Cutting planes from counting electrons and coupling spins: 5 electrons in 4 orbitals of TiS⁻ with its Ti–S bond stretched to 4.75 Å

TiS⁻, with its Ti–S bond stretched from 2.11 to 4.75 Å. It lies along z. We keep 5 electrons in 4 atom-centred combinations of ROHF/def2-TZVP orbitals of the doublet, and freeze the other 34. They are 1 = sd(Ti→S), 2 = p(S→Ti), 3 = py(S), 4 = dxy(Ti).

H = Σ h_pq E_pq + ½ Σ (pq|rs)(E_pq E_rs − δ_qr E_ps), where E_pq = a_p†a_q + b_p†b_q, and a and b annihilate up and down electrons. Our bounds are for this finite model, defined by these rounded integrals, with h_pq = h_qp, (pq|rs) = (qp|rs) = (rs|pq) and all others zero. All energies are in millihartree.
h11 = −822, h22 = −1118, h33 = −1111, h44 = −930, h12 = 20
(11|11) = 280, (11|22) = 126, (11|33) = 116, (11|44) = 349, (22|22) = 442, (22|33) = 397, (22|44) = 118, (33|33) = 449, (33|44) = 109, (44|44) = 627
(12|12) = 2, (14|14) = 9, (23|23) = 25
(11|12) = −6, (22|12) = −11, (33|12) = −11, (44|12) = −14
(13|23) = −1, (14|24) = −1

How far can a lower bound on the energy E of the lowest doublet be raised by linear inequalities that can be derived by hand, with no new matrix conditions? The variational 2-RDM (two-electron reduced density matrix) lower bound, or bootstrap, is a semidefinite program. Its unknowns are the one- and two-body moments (expectation values), and it minimizes ⟨H⟩ under conditions that the true state meets. The moments that it finds, the minimizer, need not be those of any state. They can be taken real, and averaged over spin rotations and the changes of orbitals' signs that leave H unchanged. For an open shell, averaging over rotations makes the program smaller but the bound weaker. We start with the sum rules ⟨N⟩ = 5, ⟨E_pq N⟩ = 5⟨E_pq⟩ and ⟨S²⟩ = ¾, and with ⟨O†O⟩ ≥ 0 for every O that removes two electrons (the P condition), adds two (Q) or moves one (G). At each step we try several further conditions, and keep the cheapest that gains at least three quarters as much as the best.

For orbital 1, say, n1 = E11, m1 = 2 − n1, q1 = n1 − 1, S1 is its spin, and z1 and s1 project on zero and single occupation. A configuration lists the number of electrons in each orbital. The upper bound comes from a truncated configuration-interaction (CI) trial state, here CI in the configurations 1121, 2021 and 0221, at −2846.325. Its main configurations, with their weights rounded down, are 1121 96.0%, 2021 3.0%, 0221 0.85%. We build several such states with the help of full CI, which is affordable here, and pick one with a small error. Full CI also guides the search, by showing how much is left to gain. Numbers are computed in floating point unless they are called proved. Proved bounds are rounded outwards. Unproved energies and gains can be off by 1 in their last digit, as we round them so that they add up. Working uses the printed numbers, an expectation value given without working uses the unrounded moments, and a 0 may be a small number rounded.

Step 1. P, Q and G give −2853.936, which leaves a gap of 7.611. We show a few of the moments, rounded, in units of 10⁻⁴. We mostly pick ones that differ a lot from the trial state's, or that a test below depends on.
moment | meaning | trial state | minimizer
m3 | holes in py(S) | 0 | 5035
z3 | py(S) empty | 0 | 7
m3q4 | holes in py(S) times excess electrons in dxy(Ti) | 0 | −1574
q2m3 | excess electrons in p(S→Ti) times holes in py(S) | 0 | 3116
S3·S4 | spin correlation of py(S) and dxy(Ti) | 0 | −2596
E23² | a pair from py(S) to p(S→Ti) | 0 | −32
E41² | a pair from sd(Ti→S) to dxy(Ti) | 0 | −232
Against the trial state, the minimizer changes the terms of H that move no electrons by −10.30. Among the others, it saves most on moving a pair from sd(Ti→S) to dxy(Ti) (−0.21), then a pair from py(S) to p(S→Ti) (−0.08), then two electrons from sd(Ti→S) and p(S→Ti) to dxy(Ti) (−0.07).

To find the numbered tests, we scan thousands of simple inequalities at the minimizer, and pick a few that it breaks, favouring short ones with a large estimated gain. For contrast, we sometimes add one that it meets.

(1) X = m3 − q2, or 3 less the electrons in p(S→Ti) and py(S), takes integer values, so X² ≥ X.
⟨X⟩ = ⟨m3 − q2⟩ = 5035 − 2358 = 2677
⟨X²⟩ = ⟨1 + m3 − s2 + 2 z3 − 2 q2m3⟩ = 10000 + 5035 − 7566 + 2(7) − 2(3116) = 1251
⟨½X(X − 1)⟩ = ½(1251) − ½(2677) = −713, which is impossible. The trial state gives 85.

(2) Let F be the part of H on py(S) and dxy(Ti), with the mean field of electrons outside (1 in orbital 1, 1 in orbital 2), which makes h33 = −610.5, h44 = −467.5 and h34 = 0.
Diagonalizing it for each number of electrons and spin that can occur there, and rounding down to eighths, shows that F is at least: (0, 0) 0, (1, ½) −610.5, (2, 0) −969, (2, 1) −969, (3, ½) −1021.5, (4, 0) −644.
With X = n3 + n4 − 2, it follows that F ≥ L = −969.5 − 196 X + 144 X². This is a subsystem constraint.
As plain numbers, the minimizer has ⟨F⟩ = −950.21, ⟨X⟩ = 0.3905 and ⟨X²⟩ = 0.7097, so ⟨F − L⟩ = −950.21 + 969.5 + 196(0.3905) − 144(0.7097) ≈ −6.37, which is impossible. The trial state gives 0.

(3) An odd number of electrons in sd(Ti→S) and p(S→Ti) leaves a net spin. With Y = q1 − q2 + 2 m3 + 2 q4 − 1 and T = S1 + S2, Y + 2Tz is odd, so its square is at least 1, and averaging over rotations gives 3Y² + 4T² ≥ 3.
⟨Y²⟩ = ⟨7 − 2 q1 + 2 q2 − 4 q4 − s1 − s2 + 8 z3 − 4 s4 − 2 q1q2 + 4 q1m3 + 4 q1q4 − 4 q2m3 − 4 q2q4 + 8 m3q4⟩ = 70000 − 2(3737) + 2(2358) − 4(−1060) − 6074 − 7566 + 8(7) − 4(8910) − 2(1464) + 4(3507) + 4(−1883) − 4(3116) − 4(−782) + 8(−1574) = 3898
⟨T²⟩ = ⟨¾ s1 + ¾ s2 + 2 S1·S2⟩ = ¾(6074) + ¾(7566) + 2(−4026) = 2178
⟨3Y² + 4T² − 3⟩ = 3(3898) + 4(2178) − 30000 = −9594, which is impossible. The trial state gives 14681. Mixing in 9594/24275 ≈ 40% of the trial state would repair it, so alone it can close at most that much of the gap.

A condition's cost is its number of Lagrange multipliers: one for an equation or inequality, and r(r + 1)/2 for each spin block with r rows, which makes 424 for P, Q and G. Its gain is the rise in the bound when we add it and solve again.
condition | cost | gain
(1) alone | 1 | 4.350
(2) alone | 1 | 0.262
(3) alone | 1 | 0.313
(1) for every choice of orbitals | 6 | 4.350
(3) for every choice of orbitals | 24 | 0.313
We keep (1) alone, and the gap falls to 3.261.

Step 2.
moment | meaning | trial state | minimizer
m3 | holes in py(S) | 0 | 1419
s1 | sd(Ti→S) singly occupied | 9609 | 8978
m3q4 | holes in py(S) times excess electrons in dxy(Ti) | 0 | −401
S3·S4 | spin correlation of py(S) and dxy(Ti) | 0 | −763
E21 | an electron from sd(Ti→S) to p(S→Ti) | 3384 | 4147

(4) W = 3 S1·S2 − 5 S1·S4 vanishes unless sd(Ti→S) has an unpaired electron. If only orbital 2 has one too, W ≥ −9/4, and if only 4 has, W ≥ −5/4. If both have, W is −½ in the quartet and −3 or 4 in the doublets. So W ≥ −3 s1.
⟨3 s1 + 3 S1·S2 − 5 S1·S4⟩ = 3(8978) + 3(−6058) − 5(2201) = −2245, which is impossible. The trial state gives 474. So alone it can close at most 2245/2719 ≈ 83% of the gap.

(5) X = m3 + q4 takes integer values, so X² ≥ X.
⟨X⟩ = ⟨m3 + q4⟩ = 1419 + (−2) = 1417
⟨X²⟩ = ⟨1 + m3 + 2 z3 − s4 + 2 m3q4⟩ = 10000 + 1419 + 2(24) − 9873 + 2(−401) = 792
⟨½X(X − 1)⟩ = ½(792) − ½(1417) = −312.5, which is impossible. The trial state gives 0.

(6) An orbital that is empty or doubly occupied acts as a spin ½ (Anderson's pseudospin), which adding a pair flips. W = ¼[(n3 − 1)(n4 − 1) + (E34² + E43²)] is a product of the pseudospins of py(S) and dxy(Ti). It is ¼ or −¾ if neither is singly occupied, and otherwise 0. So W ≤ ¼(1 − s4).
⟨¼(1 − s4) − W⟩ = ⟨¼ − ¼ q4 − ¼ s4 + ¼ m3q4 − ½ E43²⟩ = 2500 − ¼(−2) − ¼(9873) + ¼(−401) − ½(34) = −85, which is impossible. The trial state gives 0.

A triangle inequality says that the probabilities of an occupation pattern on three spin orbitals and of its opposite have a nonnegative sum.
condition | cost | gain
(4) alone | 1 | 0.258
(5) alone | 1 | 0.495
(6) alone | 1 | 0.131
(3) alone | 1 | 0.000
(4), (5) and (6) | 3 | 0.675
(5) for every choice of orbitals | 12 | 0.495
(6) for every choice of orbitals | 12 | 0.131
(4) for every choice of orbitals | 24 | 0.258
(3) for every choice of orbitals | 24 | 0.000
all triangle inequalities | 112 | 1.431
The last addition has cut the gain of (3) from 0.313 to 0.000. We keep all triangle inequalities, and the gap falls to 1.830.

Step 3.
moment | meaning | trial state | minimizer
m3 | holes in py(S) | 0 | 1468
s2 | p(S→Ti) singly occupied | 9609 | 8596
q2m3 | excess electrons in p(S→Ti) times holes in py(S) | 0 | 1172
E21 | an electron from sd(Ti→S) to p(S→Ti) | 3384 | 3949
E42² | a pair from p(S→Ti) to dxy(Ti) | 0 | −51

(7) W = ¼[(n2 − 1)(n4 − 1) − (E24² + E42²)] is a product of the pseudospins of p(S→Ti) and dxy(Ti). It is ¼ or −¾ if neither is singly occupied, and otherwise 0. So W ≤ ¼(1 − s4).
⟨¼(1 − s4) − W⟩ = ⟨¼ − ¼ s4 − ¼ q2q4 + ½ E42²⟩ = 2500 − ¼(9922) − ¼(78) + ½(−51) = −25.5, which is impossible. The trial state gives 0.

(8) W = 2 S1·S2 + S2·S4 vanishes unless p(S→Ti) has an unpaired electron. If only orbital 1 has one too, W ≥ −3/2, and if only 4 has, W ≥ −¾. If both have, W is ¾ in the quartet and −¾ ± ½√3 in the doublets. So, rounding down, W ≥ −(13/8) s2.
⟨(13/8) s2 + 2 S1·S2 + S2·S4⟩ = (13/8)(8596) + 2(−5865) + (−3397) = −1158.5, which is impossible. The trial state gives 487. So alone it can close at most 1158.5/1645.5 ≈ 70% of the gap.

(9) Let F be the part of H on sd(Ti→S), p(S→Ti) and py(S), with the mean field of electrons outside (1 in orbital 4), which makes h11 = −477.5, h22 = −1000, h33 = −1002, h12 = 6.5, h13 = 0 and h23 = 0.
Diagonalizing it for each number of electrons and spin that can occur there shows that F is at least: (0, 0) 0, (1, ½) −1002, (2, 0) −1581.625, (2, 1) −1630.125, (3, ½) −1869.5, (3, 3/2) −1867.5, (4, 0) −1913.25, (4, 1) −1908, (5, ½) −1752.5, (6, 0) −1286.
With X = n1 + n2 + n3 − 4 and T = S1 + S2 + S3, it follows that F ≥ L = −1914.75 + 61 X + 97 X² + 3 T².
As plain numbers, the minimizer has ⟨F⟩ = −1915.16, ⟨X⟩ = −0.0072, ⟨X²⟩ = 0.0078 and ⟨T²⟩ = 0.3568, so ⟨F − L⟩ = −1915.16 + 1914.75 − 61(−0.0072) − 97(0.0078) − 3(0.3568) ≈ −1.8, which is impossible. The trial state gives 1.69. So alone it can close at most 1.8/3.49 ≈ 52% of the gap.

condition | cost | gain
(7) alone | 1 | 0.038
(8) alone | 1 | 0.124
(9) alone | 1 | 0.171
(5) alone | 1 | 0.000
(7), (8) and (9) | 3 | 0.470
(4), (5) and (6) | 3 | 0.013
(7) for every choice of orbitals | 12 | 0.038
(8) for every choice of orbitals | 24 | 0.124
We keep (7), (8) and (9), and the gap falls to 1.360.

Step 4.
moment | meaning | trial state | minimizer
S1·S3 | spin correlation of sd(Ti→S) and py(S) | 0 | −513
S2·S4 | spin correlation of p(S→Ti) and dxy(Ti) | −3875 | −2016
S3·S4 | spin correlation of py(S) and dxy(Ti) | 0 | −716
E21 | an electron from sd(Ti→S) to p(S→Ti) | 3384 | 3814
E23² | a pair from py(S) to p(S→Ti) | 0 | −148
Against the trial state, the minimizer changes the terms of H that move no electrons by +1.07. Among the others, it saves most on moving an electron from sd(Ti→S) to p(S→Ti) (−1.90).

(10) The spin of py(S) can't pair fully with sd(Ti→S) and dxy(Ti) at once. They have spin j ≤ 1, and its product with a spin ½ is at least −(j + 1)/2. So S3·(S1 + S4) ≥ −s3.
⟨s3 + S1·S3 + S3·S4⟩ = 954 + (−513) + (−716) = −275, which is impossible. The trial state gives 0.

condition | cost | gain
(10) alone | 1 | 0.051
(5) alone | 1 | 0.000
(4), (5) and (6) | 3 | 0.190
(10) for every choice of orbitals | 12 | 0.051
The last addition has raised the gain of (4), (5) and (6) from 0.013 to 0.190. We keep (4), (5) and (6), and the gap falls to 1.170.

Step 5.
moment | meaning | trial state | minimizer
m3 | holes in py(S) | 0 | 1327
s2 | p(S→Ti) singly occupied | 9609 | 8622
S1·S2 | spin correlation of sd(Ti→S) and p(S→Ti) | −5627 | −5603
S3·S4 | spin correlation of py(S) and dxy(Ti) | 0 | −896
E21 | an electron from sd(Ti→S) to p(S→Ti) | 3384 | 3594

(11) Let T = S1 + S2, the spin of sd(Ti→S) and p(S→Ti), and R = S − T. They must couple to spin ½, so T·S = ½(S² + T² − R²) is 0 if T² = 0, and otherwise has these ranges: T² = ¾, −¼ to ¾; T² = 2, −½ to 1. So T² − T·S ≥ 0.
⟨T·R⟩ = ⟨S1·S3 + S1·S4 + S2·S3 + S2·S4⟩ = −264 + 2300 + 45 + (−2805) = −724
With T·S = T² + T·R, ⟨T² − T·S⟩ = ⟨−T·R⟩ = 724, so it holds. The trial state gives 1580.

(12) W = 8 S1·S2 + 5 S2·S4 vanishes unless p(S→Ti) has an unpaired electron. If only orbital 1 has one too, W ≥ −6, and if only 4 has, W ≥ −15/4. If both have, W is 13/4 in the quartet and −27/4 or ¼ in the doublets. So W ≥ −(27/4) s2.
⟨(27/4) s2 + 8 S1·S2 + 5 S2·S4⟩ = (27/4)(8622) + 8(−5603) + 5(−2805) = −650.5, which is impossible. The trial state gives 474. So alone it can close at most 650.5/1124.5 ≈ 58% of the gap.

condition | cost | gain
(12) alone | 1 | 0.007
(10) alone | 1 | 0.000
(11) for every choice of orbitals | 3 | 0.000
(10) for every choice of orbitals | 12 | 0.000
(12) for every choice of orbitals | 24 | 0.015
We keep (12) for every choice of orbitals, and the gap falls to 1.155.

Erdahl's T1 condition is ⟨O†O + OO†⟩ ≥ 0 for any sum O of products of three annihilators. The three-body terms cancel. T2 is like T1, but for products of a creator followed by two annihilators. T2′ extends T2 by letting each of its two squares add its own single annihilators, on any of the same orbitals, to O.
These five additions cost 143, and close 85% of the gap. Leaving out each addition in turn would lose 0.143, 1.295, 0.524, 0.069 and 0.015. For comparison, P, Q and G would leave 2.210 with all of T1 at a cost of 220, or 6.720 with all of T2′ at a cost of 2928. On top of all of T2′, our inequalities would still gain 6.205, so it doesn't imply them all.

For the member of the multiplet with Sz = S, which S₊ annihilates, instead of the average over rotations, P, Q and G alone would cost 1156 and leave an energy gap of 4.514.

For the conditions that we kept, the Lagrange multipliers write H as a constant plus terms with nonnegative expectation values (a sum-of-squares certificate, too long to print). Rounding them and the trial state, checking in exact arithmetic and rounding the result outwards proves −2847.481 ≤ E ≤ −2846.325.
Evaluating the certificate in the trial state shows where the remaining gap is, rounded so as to add up: 0.182 in Q, 0.129 in G, 0.195 in (1), 0.567 in (7), (8) and (9), 0.061 in (4), (5) and (6) and 0.021 in (12) for every choice of orbitals. The other conditions have under 0.001 each. Full CI gives −2846.502, so 0.177 of the gap is the trial state's own error.